Barta bounds for the even (0,0) level of charges 5 and 4 in a plane at R = 0.15

An electron in ℝ² has H = −½Δ − 5/r_A − 4/r_B in atomic units, with A and B fixed 0.15 apart. With ξ = (r_A+r_B)/0.15 and η = (r_B−r_A)/0.15, the even (0,0) state is f(ξ)g(η), where f has no node and g has no node. We enclose its energy E without any integral.

Bounds are rounded outwards (lower ones down, upper ones up). Gaps come from the printed bounds.

The atomic ψ = exp(−10r_A) has Hψ/ψ = −50 − 4/r_B, which has no floor. With both cusps, exp(−10r_A − 8r_B) has Hψ/ψ = −82 − 80cos θ, where AB subtends θ at the electron, so −162 ≤ E ≤ −2.

For E = −(800/9)p², 2r_Ar_B(H−E) acts on fg as the sum of
X = −(ξ²−1)∂² − ξ∂ + p²(ξ²−1) − 1.35ξ and Y = −(1−η²)∂² + η∂ + p²(1−η²) − 0.15η.
X's lowest eigenvalue α and Y's lowest β grow with p and cancel at this level, so α + β ≥ 0 at some p proves E ≥ −(800/9)p². By Barta's inequality they lie within the ranges of Xf/f and Yg/g for positive trial functions.

From below, take p = 0.995, t = (ξ−1)/(ξ+1) in [0,1), and f = (ξ+1)^(0.179) e^(−0.995ξ)h(t). Then Xf/f has the term (1.99×0.679 − 1.35)ξ ≥ 0.00121, and the rest is −0.4457 + 0.0575t − [t(1−t)²h″ + (0.5 − 5.622t + 1.142t²)h′]/h. Put h = exp(∫v dt) with v = −0.011 − 0.002t. That makes the rest
−0.4402 − 0.0015t − 0.0025t² + 0.0042t³ − (4×10⁻⁵)t⁴ − (4×10⁻⁶)t⁵,
whose turning and end values are −0.4402 at t = 0, −0.4411 at 0.59 and −0.4400 at 1. Adding the ξ term's 0.00121, α ≥ −0.440.
Put g = exp(∫v dη) with v = 0.206 + 0.492η − 0.058η² − 0.045η³. Then Yg/g = 0.9900 − 0.15η − 0.9900η² − (1−η²)(0.5344 + 0.0867η + 0.0832η² − 0.0756η³ − 0.0409η⁴ + 0.0052η⁵ + 0.0020η⁶) + η(0.206 + 0.492η − 0.058η² − 0.045η³)
= 0.4556 − 0.0307η − 0.0468η² + 0.1043η³ + 0.0791η⁴ − 0.0808η⁵ − 0.0429η⁶ + 0.0052η⁷ + 0.0020η⁸,
whose turning and end values are 0.4490 at η = −1, 0.4436 at −0.83, 0.4592 at −0.22, 0.4432 at 0.46, 0.4512 at 0.86 and 0.4450 at 1. So β ≥ 0.443, α + β ≥ 0.003, and E ≥ −(800/9)(0.995)² ≥ −88.01. Here and below, coefficients are shown rounded, but each step and value uses the exact ones.

From above, take p = 0.985, and f = (ξ+1)^(0.185) e^(−0.985ξ)h(t). Then Xf/f has the term (1.97×0.685 − 1.35)ξ ≤ −0.00055, and the rest is −0.4570 + 0.0583t − [t(1−t)²h″ + (0.5 − 5.57t + 1.13t²)h′]/h. Put h = exp(∫v dt) with v = −0.011 − 0.002t. That makes the rest
−0.4515 − 0.0001t − 0.0025t² + 0.0042t³ − (4×10⁻⁵)t⁴ − (4×10⁻⁶)t⁵,
whose turning and end values are −0.4515 at t = 0, −0.4516 at 0.42 and −0.4499 at 1. Adding the ξ term's −0.00055, α ≤ −0.450.
Put g = exp(∫v dη) with v = 0.205 + 0.488η − 0.058η² − 0.047η³. Then Yg/g = 0.9702 − 0.15η − 0.9702η² − (1−η²)(0.5300 + 0.0841η + 0.0734η² − 0.0759η³ − 0.0425η⁴ + 0.0055η⁵ + 0.0022η⁶) + η(0.205 + 0.488η − 0.058η² − 0.047η³)
= 0.4402 − 0.0291η − 0.0256η² + 0.1020η³ + 0.0689η⁴ − 0.0813η⁵ − 0.0447η⁶ + 0.0055η⁷ + 0.0022η⁸,
whose turning and end values are 0.4440 at η = −1, 0.4372 at −0.77, 0.4446 at −0.27, 0.4317 at 0.38, 0.4450 at 0.86 and 0.4380 at 1. So β ≤ 0.446, α + β ≤ −0.004, and E ≤ −(800/9)(0.985)² ≤ −86.24.

At p = 0.995, α's floor −0.440 becomes −0.445 without the coefficient −0.011 and −0.440 without the coefficient −0.002. At p = 0.995, β's floor 0.443 becomes 0.23 without the coefficient 0.206, −0.05 without the coefficient 0.492, 0.39 without the coefficient −0.058 and 0.413 without the coefficient −0.045. Without (ξ+1)^(0.179), Xf/f would fall like −0.355ξ and give no bound.

Tuning p and the polynomials in the two exponents, of the listed degrees in t and η, gives these bounds on E. It starts from a fit to the finite-difference results below. The slack is how far the floors lie under α and β at the true p.
degrees | lower | upper | gap/(−E) | slack under α, β | time
0, 0 | −201 | −57 | 165% | 0.005, 0.6 | 6 ms
0, 1 | −163 | −69 | 108% | 0.005, 0.4 | 60 ms
1, 2 | −91.5 | −83.6 | 9.1% | 0.0001, 0.05 | 0.1 s
1, 3 | −89.1 | −85.6 | 4.0% | 0.0001, 0.02 | 0.1 s
2, 4 | −87.60 | −86.82 | 0.89% | 6×10⁻⁶, 0.005 | 0.1 s
3, 6 | −87.243 | −87.188 | 0.063% | <10⁻⁶, 0.0003 | 0.1 s
4, 8 | −87.2174 | −87.2141 | 0.0038% | <10⁻⁶, 2×10⁻⁵ | 0.1 s

Finite differences, uncertified, give E ≈ −87.2157 and α = −β ≈ −0.4448. At degree 4, the best Yg/g touches its floor at −0.82 (weight 0.30), 0.45 (weight 0.41) and 1.00 (weight 0.29), the weights being the Lagrange multipliers of the search for the highest floor. As a distribution these have ⟨η⟩ = 0.23 and ⟨η²⟩ = 0.57, against the true 0.21 and 0.57.